Searching for the best lower bound from a fixed number of operators: 4 electrons in 4 orbitals of the molecule [CH2]=[Ga][OH]

The molecule CH₃GaO (SMILES [CH2]=[Ga][OH]). Bond lengths in Å: C–Ga 1.98. We keep 4 electrons in 4 localized RHF/def2-SVP orbitals, and freeze the other 44. Filled in the mean field: 1 = σ(C–Ga), 2 = sp(C) − sp(Ga). Empty: 3 = sp(Ga), 4 = σ*(C–Ga).

Let a_p and b_p remove an up and a down electron from orbital p, and E_pq = a_p†a_q + b_p†b_q. Then H = Σ h_pq E_pq + ½ Σ (pq|rs) (E_pq E_rs − δ_qr E_ps) is defined by these rounded integrals, with h_pq = h_qp and (pq|rs) = (qp|rs) = (rs|pq). Any others are set to zero. That can drop small repulsion integrals, apart from their mean field, which we add to h. With that and the rounding, this H is only a model of the active space. Energies are in millihartree.
h11 = −1771, h22 = −1440, h33 = −834, h44 = −1266, h12 = −76, h13 = 71, h14 = −211, h23 = 84, h24 = 62, h34 = 40
(11|11) = 496, (11|22) = 384, (11|33) = 297, (11|44) = 448, (22|22) = 417, (22|33) = 250, (22|44) = 404, (33|33) = 327, (33|44) = 273, (44|44) = 492
(12|12) = 63, (13|13) = 30, (14|14) = 83, (23|23) = 32, (24|24) = 58, (34|34) = 21
(11|12) = 26, (11|13) = −22, (11|14) = 77, (11|23) = −27, (11|24) = 6, (11|34) = −15, (22|12) = 50, (22|13) = −43, (22|14) = 52, (22|23) = −39, (22|24) = −41, (22|34) = 14, (33|12) = −15, (33|13) = 23, (33|14) = −14, (33|24) = 25, (33|34) = −21, (44|12) = 23, (44|13) = −36, (44|14) = 100, (44|23) = −31, (44|24) = −35, (44|34) = 4
(12|13) = −9, (12|14) = 34, (12|23) = −38, (12|24) = −29, (12|34) = −9, (13|14) = −22, (13|24) = 5, (13|34) = −18, (14|23) = −23, (14|24) = −25, (14|34) = −2, (23|24) = 28, (23|34) = 11, (24|34) = −3

E₀ is the lowest energy of this finite-basis H for N↑ = 2 up and N↓ = 2 down electrons. Write u_p = a_p†a_p and d_p = b_p†b_p for the occupations. ⟨H⟩ is linear in the moments, the expectation values of normal-ordered products, which make up the reduced density matrices (RDMs). As H is real, we can take the state to be real, so that a product and its adjoint have the same moment. We also average every state over exchanging up and down, so that ⟨d1⟩ = ⟨u1⟩ and so on. Minimizing ⟨H⟩ over all values of the moments that meet a chosen set of necessary conditions is a semidefinite program, and gives a lower bound (the variational 2-RDM method, or bootstrap).

The N-representability conditions that we impose are:
- Sum rules: ⟨(N↑ − 2)X⟩ = ⟨(N↓ − 2)X⟩ = 0, where X is 1, a_p†a_q or b_p†b_q.
- Box bounds: a product of occupations has a moment between 0 and 1, and any other moment is within ±0.5.
- ⟨A†A⟩ ≥ 0 for each single operator A that is a product of one or two creators or annihilators.
- The square O†O has ⟨O†O⟩ ≥ 0 for every real combination O of the operators in a chosen basis, so that their moment matrix ⟨A†B⟩ is positive semidefinite. It has a block for each way of changing N↑ and N↓, up to exchanging them: a†a (with b†b and 1), a†b, aa, ba, a†a†, a†b†, a and a†. Complete blocks give the P (pair), Q (hole pair) and G (particle–hole) conditions.

This H is small enough to diagonalize, so we do that first. To make a trial state, we take the main kets of the exact lowest state, and optimize and round their amplitudes. This trial state, which we don't normalize, gives an upper bound. In its kets, pq creates the singlet pair a_p†b_q† + a_q†b_p†, and pp creates a_p†b_p†.
ψ = 200|11 22⟩ − 15|11 44⟩ − 14|22 44⟩ − 9|11 34⟩ + 7|11 23⟩ − 7|11 33⟩ + 6|14 23⟩ + 6|22 34⟩ − 5|22 33⟩ − 4|12 44⟩ − 3|11 24⟩ + 3|13 22⟩ + 3|14 22⟩
Its energy is U ≈ −4118.592, and its correlation energy, counted from its first ket, is 20. The orbitals hold 1.98, 1.97, 0.02 and 0.03 electrons. By the gap we mean U minus the lower bound, and by a gain or loss a rise or fall of the lower bound. We also solve with complete blocks beforehand, and use that bound and E₀ to judge our progress and decide when to stop.

We start with the operators that act only within orbitals {1, 4} or {2, 3}:
Complete blocks: a, a†
Block a†a: 1, u1, a1†a4, u2, a2†a3, a3†a2, u3, a4†a1, u4, d1, b1†b4, d2, b2†b3, b3†b2, d3, b4†b1, d4
Block a†b: a1†b1, a1†b4, a2†b2, a2†b3, a3†b2, a3†b3, a4†b1, a4†b4
Block aa: a4a1, a3a2
Block ba: b1a1, b4a1, b2a2, b3a2, b2a3, b3a3, b1a4, b4a4
Block a†a†: a1†a4†, a2†a3†
Block a†b†: a1†b1†, a1†b4†, a2†b2†, a2†b3†, a3†b2†, a3†b3†, a4†b1†, a4†b4†
The bound is then −5687.

We may add 11 operators, and want the smallest gap. We first choose them greedily. At each step we look for single operators or small groups that would rule out the current minimizer, and shortlist them, mainly by cheap estimates that use ψ. We try each candidate by solving again, and keep the one that raises the bound most per operator. Those that we show or work through are picked afterwards: the winner, and a sample that favours large gains and violations. Choices are made before rounding, and ties or very near ties are broken arbitrarily. Gains, losses and computed bounds follow from the rounded gaps, so a very small gain or loss shows as zero. Moments, matrix entries, weights and other diagnostics are each rounded from unrounded values, so they can disagree in the last digits, or show as zero when small. Numbers are computed in floating point unless they are called proved. Proved bounds are rounded outwards, and the windows between them come from the printed numbers, as do percentages. By the minimizer we mean the optimal moments, taken near their analytic centre if they aren't unique.

The dual solution is a certificate: it writes ⟨H⟩ as the bound plus nonnegative terms, such as weighted squares. A term's slack is its value in ψ, so the slacks add up to the gap and show where the bound, or ψ, falls short. In a tight certificate, an operator's square can therefore have a large weight only if the operator nearly annihilates ψ. A certificate's split into squares isn't unique, so squares that we quote in different places can come from different splits.

Step 1. The gap is 1568. We try 52 candidates, and show 11.
Slack in each block or other part of the certificate, leaving out any that rounds to zero: box bounds 1558, a†a 3, a†b 1, aa 1, ba 1, a†a† 1, a†b† 3.
Terms with most slack, taking at most one from each block: 200(0.5 + ⟨d3a1†a3⟩) has 100; 194(0.5 + ⟨d3a2†a4⟩) has 96; 168(0.5 − ⟨u3a1†a2⟩) has 84.
(a) The minimizer has ⟨u1a2†a4⟩ = 0.5 (−0.01 in ψ; coefficient −112 in ⟨H⟩, counting every term with this moment), ⟨d1a2†a4⟩ = −0.5 (−0.02 in ψ; coefficient 24 in ⟨H⟩), ⟨u1⟩ = 0.99, ⟨u4⟩ = 0.01, ⟨u1d1⟩ = 0.99 and ⟨u2u4⟩ = 0.00. For O = a2†a4 − 0.7 u1 + 0.7 d1,
⟨O†O⟩ = [⟨u4⟩ − ⟨u2u4⟩] + 0.98⟨u1⟩ − 1.4⟨u1a2†a4⟩ + 1.4⟨d1a2†a4⟩ − 0.98⟨u1d1⟩ = 0.01 + 0.97 − 0.70 − 0.70 − 0.97 = −1.39, against 0.01 in ψ.
Adding a2†a4 would constrain ⟨d3a2†a4⟩, ⟨u3a2†a4⟩, ⟨d1a2†a4⟩, ⟨a2†b3†b2a4⟩ and 8 more, whose box-bound terms have slack 96 + 58 + 57 + 56 + 281 = 548. It gains 657.
(b) The minimizer has ⟨a1†b2†b1a4⟩ = −0.5 (0.00 in ψ; coefficient 136 in ⟨H⟩), ⟨u2⟩ = 0.99, ⟨u1d2⟩ = 0.99 and ⟨u1d4⟩ = 0.00. For O = a1†b4† + a2†b1†,
⟨O†O⟩ = [1 − ⟨u1⟩ − ⟨u4⟩ + ⟨u1d4⟩] + [1 − ⟨u1⟩ − ⟨u2⟩ + ⟨u1d2⟩] + 2⟨a1†b2†b1a4⟩ = 0.00 + 0.01 − 1.00 = −0.99, against less than 0.01 in ψ.
Adding a2†b1† would constrain ⟨a1†b2†b3a2⟩, ⟨a1†b2†b1a4⟩, ⟨d1a2†a4⟩, ⟨d2a1†a2⟩ and 3 more, whose box-bound terms have slack 76 + 68 + 57 + 51 + 82 = 334. It gains 363.
(c) For O = u1 − d1 − 0.7 a4†a2,
⟨O†O⟩ = 2⟨u1⟩ + 0.49[⟨u2⟩ − ⟨u2u4⟩] − 2⟨u1d1⟩ − 1.4⟨u1a2†a4⟩ + 1.4⟨d1a2†a4⟩ = 1.98 + 0.49 − 1.98 − 0.70 − 0.70 = −0.91, against 0.48 in ψ.
Adding a4†a2 would constrain ⟨d3a2†a4⟩, ⟨u3a2†a4⟩, ⟨d1a2†a4⟩, ⟨a2†b3†b2a4⟩ and 8 more, whose box-bound terms have slack 96 + 58 + 57 + 56 + 281 = 548. It gains 412.
Gains from other candidates: a1†a2 → 663; a1†a2, a2†a1 and b2†b4 → 1140; a1†a3 → 464; a4†a3 → 328; b2†b1 → 644; b2†b4 → 657; a4†b2 → 302; b2a4 → 351.
We keep a1†a2, which moves an electron from sp(C) − sp(Ga) to σ(C–Ga). Since a1†a2 puts an electron into the nearly full σ(C–Ga), it nearly annihilates ψ, and its square averages to only 0.0088 there. The new certificate has a1†a2 in the square of a1†a2 + 0.21 d2 − 0.13 b2†b3 − 0.52 + …, with weight 606, and its cross terms with a1†a2 supply all of the coefficient −152 of ⟨a1†b3†b2a2⟩ in ⟨H⟩.

Step 2. The gap is 905. We try 47 candidates, and show 15.
Slack by part: box bounds 866, a†a 29, a†b 2, ba 3, a†b† 3, a 2.
Terms with most slack: 180(0.5 + ⟨d3a1†a3⟩) has 90; 169(0.5 + ⟨d3a2†a4⟩) has 84.
(a) The minimizer has ⟨a1†b4†b2a4⟩ = 0.5 (0.00 in ψ; coefficient −100 in ⟨H⟩), ⟨u2⟩ = 0.98, ⟨u4⟩ = 0.03, ⟨u1d2⟩ = 0.96 and ⟨u4d4⟩ = 0.03. For O = a1†b2 + a4†b4,
⟨O†O⟩ = [⟨u2⟩ − ⟨u1d2⟩] + [⟨u4⟩ − ⟨u4d4⟩] − 2⟨a1†b4†b2a4⟩ = 0.02 + 0.00 − 1.00 = −0.98, against 0.02 in ψ.
Adding a1†b2 would constrain ⟨a1†b4†b2a4⟩, ⟨d1a2†a4⟩ and ⟨d2a1†a3⟩, whose box-bound terms have slack 50 + 45 + 41 = 136. It gains 157.
(b) The minimizer has ⟨d3a2†a4⟩ = −0.5 (0.00 in ψ; coefficient 100 in ⟨H⟩), ⟨u3⟩ = 0.02, ⟨u1u4⟩ = 0, ⟨u2u4⟩ = 0.03 and ⟨u3a1†a4⟩ = 0.01. For O = a2†a4 − 0.7 b1†b4 + 0.7 d3,
⟨O†O⟩ = [⟨u4⟩ − ⟨u2u4⟩] + 0.49[⟨u4⟩ − ⟨u1u4⟩] + 0.49⟨u3⟩ − 1.4⟨a1†b4†b2a4⟩ + 1.4⟨d3a2†a4⟩ − 0.98⟨u3a1†a4⟩ = 0.00 + 0.01 + 0.01 − 0.70 − 0.70 − 0.01 = −1.39, against 0.02 in ψ.
Adding a2†a4 would constrain ⟨d3a2†a4⟩, ⟨a2†b3†b2a4⟩, ⟨a2†b2†b4a3⟩, ⟨a1†b4†b2a4⟩ and 5 more, whose box-bound terms have slack 84 + 56 + 51 + 50 + 186 = 427. It gains 466.
(c) The minimizer has ⟨a1†b2†b4a4⟩ = 0.5 (0.02 in ψ; coefficient −100 in ⟨H⟩). For O = b1†b4 − d3 − 0.7 a4†a2,
⟨O†O⟩ = [⟨u4⟩ − ⟨u1u4⟩] + ⟨u3⟩ + 0.49[⟨u2⟩ − ⟨u2u4⟩] − 2⟨u3a1†a4⟩ − 1.4⟨a1†b2†b4a4⟩ + 1.4⟨d3a2†a4⟩ = 0.03 + 0.02 + 0.47 − 0.02 − 0.70 − 0.70 = −0.90, against 0.46 in ψ.
Adding a4†a2 would constrain ⟨d3a2†a4⟩, ⟨a2†b3†b2a4⟩, ⟨a2†b2†b4a3⟩, ⟨a1†b4†b2a4⟩ and 5 more, whose box-bound terms have slack 84 + 56 + 51 + 50 + 186 = 427. It gains 305.
Gains from other candidates: a1†a3 → 292; a3†a4 → 204; b2†b4 → 458; b3†b4 → 202; b4†b2 → 312; a2†b1 → 115; a3†b4 → 253; a4†b3 → 272; b2a4 → 292; b3a4 → 275; a2†b4† → 305; a4†b2† → 305.
We keep a2†a4, which moves an electron from σ*(C–Ga) to sp(C) − sp(Ga). Since a2†a4 puts an electron into the nearly full sp(C) − sp(Ga), it nearly annihilates ψ, and its square averages to only 0.0089 there. The new certificate has a2†a4 in the square of a1†a2 − 0.95 a2†a4 + 0.39 a1†a4 − 0.16 b2†b3 + …, with weight 369, and its cross terms with a2†a4 supply all of the coefficient 112 of ⟨a2†b3†b2a4⟩ in ⟨H⟩.

Step 3. The gap is 439. We try 46 candidates.
Terms with most slack: 180(0.5 + ⟨d3a1†a3⟩) has 90; 100(0.5 + ⟨d2a3†a4⟩) has 50.
The off-diagonal moments that lower the minimizer's energy most, relative to ψ, are ⟨d2a1†a3⟩ = 0.5 (0.02 in ψ; coefficient −172 in ⟨H⟩), ⟨d4a1†a3⟩ = 0.5 (0.00 in ψ; coefficient −144 in ⟨H⟩), ⟨d3a1†a3⟩ = −0.5 (0.00 in ψ; coefficient 92 in ⟨H⟩) and ⟨a1†b3†b1a4⟩ = 0.5 (0.00 in ψ; coefficient −88 in ⟨H⟩).
As a check, we then solve for each operator not yet in block a†a, with these gains: a1†a3 → 248; a2†a1 → 11; a3†a1 → 186; a3†a4 → 160; a4†a2 → 0; a4†a3 → 156; b1†b2 → 4; b1†b3 → 247; b2†b1 → 11; b2†b4 → 3; b3†b1 → 178; b3†b4 → 157; b4†b2 → 7; b4†b3 → 155.
And for each not yet in block a†b: a1†b2 → 30; a1†b3 → 213; a2†b1 → 29; a2†b4 → 77; a3†b1 → 124; a3†b4 → 144; a4†b2 → 17; a4†b3 → 129.
And for each not yet in block aa: a2a1 → 0; a3a1 → 0; a4a2 → 0; a4a3 → 7.
And for each not yet in block ba: b2a1 → 35; b3a1 → 204; b1a2 → 35; b4a2 → 80; b1a3 → 204; b4a3 → 138; b2a4 → 80; b3a4 → 138.
And for each not yet in block a†b†: a1†b2† → 32; a1†b3† → 154; a2†b1† → 32; a2†b4† → 75; a3†b1† → 154; a3†b4† → 79; a4†b2† → 75; a4†b3† → 79.
The best of these is also the best of our candidates. We keep a1†a3, which moves an electron from sp(Ga) to σ(C–Ga).

In tables, O combines the new operators, and perhaps some already in the basis, so that its square has a negative average at the minimizer.

Steps 4 to 11, showing only what we keep:
step | gap | add | O | ⟨O†O⟩ | in ψ | gain
4 | 191.0 | a4†a3 | a4†a3 + 0.7 b2†b3 − 0.7 d3 | −1.4 | 0.01 | 156.9
5 | 34.1 | a2†a1 | a2†a1 − b2†b3 | −0.20 | 0.019 | 6.7
6 | 27.44 | b4†b2 | a2†a4 + 0.7 a2†a3 + 0.3 b4†b2 + 0.2 b3†b2 | −0.067 | 0.057 | 12.87
7 | 14.57 | a3†a1 | b1†b4 − 0.7 a2†a4 − 0.2 a3†a1 − 0.2 b3†b2 | −0.022 | 0.051 | 4.34
8 | 10.23 | a3†a4 | a3†a4 + b2†b3 | −0.044 | 0.022 | 2.15
9 | 8.08 | b1†b3 | b1†b3 + 0.4 a2†a4 + 0.1 a3†a1 + 0.1 b4†b2 − 0.07 a4†a1 | −0.0088 | 0.0078 | 2.20
10 | 5.88 | a4†a2 | b2†b3 − 0.9 a4†a3 − 0.4 a2†a1 − 0.4 u2 + 0.35 u1 + 0.15 a4†a2 | −0.012 | 0.011 | 0.86
11 | 5.02 | a4a2 | a3a2 + 0.6 a4a2 | −0.0040 | 0.0012 | 0.59

With 11 operators added, the bound is −4123.02 and the gap is 4.43.

Later choices can make earlier ones redundant, so we next try swaps. We take out each of the added operators in turn, try up to 20 likely others in its place, and list the best of them. For up to seven rounds we make the best swap, unless it gains very little. After the first round, a table may show only the best swap and a random sample of the others.

Swap 1. The gap is 4.43.
Slack by part: a†a 3.16, a†b 0.51, aa 0.24, ba 0.21, a†b† 0.31.
Off the diagonal, the energy is lowered most by ⟨a2†b2†b4a3⟩ = −0.070 (−0.044 in ψ; coefficient 112 in ⟨H⟩), ⟨a1†b1†b4a4⟩ = −0.084 (−0.068 in ψ; coefficient 166 in ⟨H⟩), ⟨a1†a4⟩ = 0.0188 (0.0158 in ψ; coefficient −844 in ⟨H⟩) and ⟨d2a1†a3⟩ = 0.021 (0.015 in ψ; coefficient −172 in ⟨H⟩).
take out | gap without it | put in | gap then
a1†a2 | 32.6 | b1†b2 | 5.24
a1†a3 | 4.90 | a1†b3 | 4.38
a2†a1 | 19.04 | b2†b1 | 5.22
a2†a4 | 129.3 | b2†b4 | 5.29
a3†a1 | 7.32 | b3†b1 | 4.88
a3†a4 | 5.85 | b4a2 | 4.91
a4†a2 | 5.07 | b2†b1 | 4.78
a4†a3 | 7.75 | b4†b3 | 4.83
b1†b3 | 6.51 | b3†b1 | 4.92
b4†b2 | 13.36 | b2†b4 | 5.27
a4a2 | 5.02 | a1†a3† | 4.43
Without a1†a3, the minimizer has ⟨u1d3⟩ = 0.015 (0.005 in ψ) and ⟨d3a1†a3⟩ = −0.008 (0.000 in ψ; coefficient 92 in ⟨H⟩). For A = a1†b3, B = a1†b1, C = a3†b3 and D = a2†b3,
⟨A†A⟩ = ⟨u3⟩ − ⟨u1d3⟩ = 0.002
⟨A†B⟩ = ⟨a1†a3⟩ − ⟨d1a1†a3⟩ = −0.0027, ⟨B†B⟩ = ⟨u1⟩ − ⟨u1d1⟩ = 0.007
⟨A†C⟩ = −⟨d3a1†a3⟩ = 0.0076, ⟨B†C⟩ = −⟨a1†b3†b1a3⟩ = 0.008, ⟨C†C⟩ = ⟨u3⟩ − ⟨u3d3⟩ = 0.015
⟨A†D⟩ = −⟨d3a1†a2⟩ = −0.007, ⟨B†D⟩ = −⟨a1†b2†b1a3⟩ = 0.000, ⟨C†D⟩ = −⟨d3a2†a3⟩ = 0.001, ⟨D†D⟩ = ⟨u3⟩ − ⟨u2d3⟩ = 0.007
So O = A + 0.6B − 0.6C + 0.5D has ⟨O†O⟩ = −0.014, against 0.0040 in ψ.
We swap a1†a3 for a1†b3.

Swap 2. The gap is 4.38.
Terms with most slack: the square of a2†a4 − 0.98 b1†b4 − 0.69 a1†a2 + 1.19 + … with weight 144 has 1.7; the square of a1†b1 + 0.83 a4†b4 − 0.76 a2†b2 − 0.67 a1†b4 + … with weight 84 has 0.5.
take out | gap without it | put in | gap then
a1†a2 | 34.6 | b1†b2 | 4.94
a2†a1 | 11.82 | b2†b1 | 5.09
a3†a1 | 7.34 | a3†b1 | 6.21
a4†a2 | 5.93 | a1†a3 | 4.87
b1†b3 | 52.0 | a1†a3 | 6.29
a4a2 | 4.81 | b2†b4 | 4.31
We swap a4a2 for b2†b4.

Swap 3. The gap is 4.31.
take out | gap without it | put in | gap then
a2†a1 | 10.94 | b2†b1 | 4.61
a3†a1 | 7.35 | b3†b1 | 5.97
a3†a4 | 6.11 | b4a2 | 5.14
a4†a2 | 5.56 | b1†b2 | 4.87
a4†a3 | 7.98 | b4†b3 | 5.31
a1†b3 | 5.00 | b1†b2 | 4.02
Without a1†b3, the minimizer has ⟨u2⟩ = 0.973 (0.986 in ψ) and ⟨a1†b2†b1a2⟩ = −0.009 (0.000 in ψ; coefficient 126 in ⟨H⟩). For A = a1†a2, B = b1†b2 and C = a4†a3,
⟨A†A⟩ = ⟨u2⟩ − ⟨u1u2⟩ = 0.006
⟨A†B⟩ = ⟨a1†b2†b1a2⟩ = −0.0093, ⟨B†B⟩ = ⟨u2⟩ − ⟨u1u2⟩ = 0.006
⟨A†C⟩ = ⟨a1†a3†a4a2⟩ = 0.004, ⟨B†C⟩ = ⟨a1†b3†b4a2⟩ = 0.003, ⟨C†C⟩ = ⟨u3⟩ − ⟨u3u4⟩ = 0.009
So O = A + B − 0.5C has ⟨O†O⟩ = −0.011, against 0.016 in ψ.
We swap a1†b3 for b1†b2.

Swap 4. The gap is 4.02.
take out | gap without it | put in | gap then
a1†a2 | 5.11 | b2†b1 | 4.19
a2†a1 | 17.29 | b2†b1 | 4.14
a2†a4 | 5.65 | b3†b1 | 5.04
a3†a1 | 7.12 | b3†b1 | 5.42
a3†a4 | 5.98 | b3†b4 | 4.77
a4†a2 | 5.35 | b2†b1 | 4.56
a4†a3 | 8.08 | b4†b3 | 4.85
b1†b2 | 5.00 | a1†b3 | 4.31
b1†b3 | 70.2 | a1†a3 | 5.42
b2†b4 | 5.06 | a4a2 | 4.51
b4†b2 | 5.12 | b3†b1 | 4.55
These swaps would gain very little, if anything, so we stop.

A greedy search favours the blocks that it has already opened. So for each block that lacks more than 4 operators at the start, we also try filling it first, and using the others only once it stops gaining. In both stages we undo any last steps that gain little per operator. These are the operators picked, with the gap after each:
Block a†a first: a1†a2 → 905; a2†a4 → 439; a1†a3 → 191.0; a4†a3 → 34.1; a2†a1 → 27.44; b4†b2 → 14.57; a3†a1 → 10.23; a3†a4 → 8.08; b1†b3 → 5.88; a4†a2 → 5.02; b2†b4 → 4.57.
Block a†b first: a2†b4 → 1159; a1†b2 → 774; a1†b3 → 537; a4†b3 → 359; a2†b1 → 347; a4†b2 → 337; a2†a4 → 79.5; a1†a3 → 20.52; b4†b3 → 15.26; b4†b2 → 11.12; b3†b1 → 7.90.
Block ba first: b3a1 → 1212; b2a4 → 887; b3a4 → 668; b1a2 → 432; b2a1 → 413; a1†a2 → 112.6; a2†a4 → 42.8; a2†a1 → 21.24; a1†a3 → 16.15; b4†b2 → 12.14; a4a2 → 9.36.
Block a†b† first: a2†b4† → 1153; a2†b1† → 798; a3†b1† → 622; a4†b3† → 442; a3†b4† → 427; a4†b2† → 416; a1†b3† → 410; a2†a4 → 133.7; b3†b4 → 39.2; b3a1 → 21.71; b4†b2 → 12.19.
We also try a beam search, with a tighter shortlist. It extends each basis by only its most promising candidates, and keeps the best four such bases of each size, counting those with equal gaps as one. It picks these, with the gap after each: a1†a2 → 905; a2†a4 → 439; b1†b3 → 192.2; a4†a3 → 35.6; a2†a1 → 28.02; b4†b2 → 12.99; a3†a1 → 9.65; a3†a4 → 7.16; a4†a2 → 5.55; b2†b4 → 5.00; b1†b2 → 4.02.

We can also work downwards, by completing blocks and then repeatedly dropping the new operators that the certificate needs least, until few enough are left:
blocks completed | new operators | gap with them all | left after pruning | gap
a†a | 16 | 3.35 | a2†a1, a2†a4, a3†a1, b1†b2, b1†b3, b2†b1, b2†b4, b3†b1, b3†b4, b4†b2, b4†b3 | 4.35
all | 48 | 1.403 | a1†a3, a4†a2, b2†b4, b3†b1, b3†b4, b4†b3, a1†b2, a1†b3, a2†b1, a2†b4, a4†b2 | 6.61

The best choice that we kept is a1†a2, a2†a1, a2†a4, a3†a1, a3†a4, a4†a2, a4†a3, b1†b2, b1†b3, b2†b4 and b4†b2, with a gap of 4.02 against the greedy 4.43. It has 9 operators in common with the greedy choice.

Completing every block, which gives all of P, Q and G, would leave a gap of 1.403. Adding the T1 and T2 conditions as well, ⟨O†O + OO†⟩ ≥ 0 for every cubic O, would leave 0.348.

The sum-of-squares certificate for the conditions that we chose, rounded to rational numbers and verified in exact arithmetic, proves E₀ ≥ −4122.61. These are some of its main squares:
weight | operator | slack
424 | b1†b4 − 0.35 b1†b3 + 0.32 u4 − 0.83 + … | 1.04
213 | u1 − 0.64 a4†a3 − 0.42 a3†a4 − 0.41 + … | 0.36
187 | a2†a4 + 0.56 a2†a3 − 0.42 d2 + 0.57 + … | 0.63
183 | a1†b1† + 0.47 a2†b2† + 0.21 a1†b4† + 0.21 a4†b1† + … | 0.12
158 | b1†b3 − 0.63 u2 − 0.39 a4†a3 − 0.39 b1†b2 + … | 0.29
83 | b2†b3 + 0.71 b2†b4 − 0.5 a2†a1 − 0.44 a1†a2 + … | 0.37
To see why u1 and the constant go together, note that u1|11 22⟩ = |11 22⟩. So this ket of ψ is annihilated by u1 − 1. Its square averages to 0.010 in ψ, against 1.0 for u1 alone.

With the trial state, we have proved −4122.61 ≤ E₀ ≤ −4118.59, a window of 4.02, or 20% of ψ's correlation energy. Our earlier diagonalization gave E₀ ≈ −4118.94, so the lower bound is off by 3.67 and the upper by 0.35.